The transverse-field Ising model on a polyhedron of 12 triangles and 1 hexagon, at Γ = 1.5

With Pauli matrices on 10 sites, H = C − Γ Σ Xᵢ and C = Σ J ZᵢZⱼ over 21 bonds:
J = 1 on the path 1–2–…–10, 1–3, 1–8, 2–8, 2–9, 3–5, 3–9, 4–6, 5–9, 6–9, 6–10, 7–10, 8–10
Bound the lowest energy E₀.

Bounds are rounded outwards (lower ones down, upper ones up), and the values g(b) are rounded down before they are summed. Errors come from the printed bounds.

C is least, −9, in 18 configurations, such as {3,6,8} down, which frustrates 1–2, 2–9, 4–5, 5–9, 7–10, 9–10. So −9 − 10×1.5 = −24 ≤ E₀ ≤ −15, the energy with every X = 1. Give each site half of its bonds' energy, of size at most ½Σ|J|. Xᵢ anticommutes with that, so E₀ ≥ −3×√(1.5² + 1.5²) − 3×√(1.5² + 2²) − 3×√(1.5² + 2.5²) − √(1.5² + 3²) ≥ −25.965. That ignores frustration. Sharing out only 0.35C, and bounding the rest by C's minimum, E₀ ≥ −0.65×9 − 3×√(1.5² + 0.525²) − 3×√(1.5² + 0.7²) − 3×√(1.5² + 0.875²) − √(1.5² + 1.05²) ≥ −22.625.

No off-diagonal element is positive, so E₀ ≥ min Hψ/ψ over configurations, for any ψ > 0 (Barta). Take ψ = r^(C/2) with r = 0.793. If flipping site i raises C by 2bᵢ, then Hψ/ψ = Σ g(bᵢ) with g(b) = −b/2 − 1.5×0.793ᵇ, which is at least −3.374 at b = 6, −2.971 at 5, −2.594 at 4, −2.249 at 3, −1.944 at 2, −1.69 at 1, −1.5 at 0, −1.392 at −1, −1.386 at −2, −1.508 at −3, −1.794 at −4, −2.284 at −5, −3.032 at −6. The worst configuration at each value of C:
C | configurations | down spins of the worst | Hψ/ψ
−9 | 18 | {3,6,8} | 3g(5) + 3g(1) + 4g(0) ≥ −19.983
−7 | 48 | {1,3,6,8} | g(5) + 2g(3) + g(2) + 2g(1) + 3g(0) + g(−1) ≥ −18.685
−5 | 108 | {1,2,4,5,7} | 2g(3) + 2g(2) + 4g(1) + 2g(−2) ≥ −17.918
−3 | 202 | {1,4,9} | g(6) + 2g(3) + g(1) + 2g(0) + 2g(−1) + g(−2) + g(−3) ≥ −18.24
−1 | 210 | {1,2,4,7} | 2g(3) + g(2) + 3g(1) + g(−1) + 2g(−2) + g(−4) ≥ −17.47
1 | 144 | {3,6} | 2g(5) + g(1) + g(0) + 2g(−1) + 3g(−2) + g(−5) ≥ −18.358
3 | 104 | {1,4,7} | 3g(3) + 3g(−1) + 3g(−2) + g(−6) ≥ −18.113
5 | 78 | {2,5} | 2g(4) + 3g(−1) + g(−2) + 3g(−3) + g(−4) ≥ −17.068
7 | 54 | {2,3} | g(3) + g(2) + g(1) + g(−1) + 2g(−2) + 2g(−3) + g(−4) + g(−5) ≥ −17.141
9 | 32 | {1,4} | 2g(3) + g(−1) + 2g(−2) + 3g(−3) + g(−4) + g(−6) ≥ −18.012
11 | 12 | {3} | g(5) + 2g(−1) + 2g(−2) + g(−3) + 2g(−4) + 2g(−5) ≥ −18.191
13 | 6 | {2} | g(4) + g(−1) + 4g(−3) + 3g(−4) + g(−5) ≥ −17.684
15 | 6 | {1} | g(3) + g(−2) + 4g(−3) + 2g(−4) + g(−5) + g(−6) ≥ −18.571
21 | 2 | {} | 3g(−3) + 3g(−4) + 3g(−5) + g(−6) ≥ −19.79
So Barta's bound is E₀ ≥ −19.983.

The eigenvector certifies −17.65789 ≤ E₀ ≤ −17.65788. It has mean X ≈ 0.84, and weight ≈ 0.26 on the 18 minima of C. Optimized Barta and Rayleigh bounds, with sizes counted after symmetry, and errors from that upper end relative to the 2.65788 that it gains below −15:
  log ψ ∝ C (1 parameter): −19.969 (87%) and −17.469 (7.1%)
  a weight per bond (5 parameters): −19.273 (61%) and −17.517 (5.3%)
  + ZᵢZⱼ at distance 2 (11 parameters): −18.191 (20%) and −17.641 (0.64%)
  + all ZᵢZⱼ (12 parameters): −18.033 (14%) and −17.6505 (0.28%)
  + any function of each bᵢ (22 parameters, 0.1 s): −17.808 (5.6%) and −17.6552 (0.10%)
Minimizing ⟨H⟩ subject only to ⟨O†O⟩ ≥ 0 needs no enumeration. It gives −18.039 (14%; 40 moments) with O spanned by 1 and single Paulis, −18.039 (14%; 95 moments) with bond ZZ too and −17.682 (0.91%; 651 moments, 0.7 s) with all bond strings.

The two simple lower bounds at other fields, each retuned, with wC shared out among the sites and the rest bounded by C's minimum:
Γ | w | anticommutation ≥ | r | Barta ≥ | E₀ ≤
0.25 | 0.05 | −11.28 | 0.57 | −10.48 | −9.87
1 | 0.2 | −18.09 | 0.741 | −15.90 | −13.84
3 | 0.65 | −36.24 | 0.8702 | −33.33 | −31.43
10 | 1 | −102.30 | 0.9536 | −101.27 | −100.48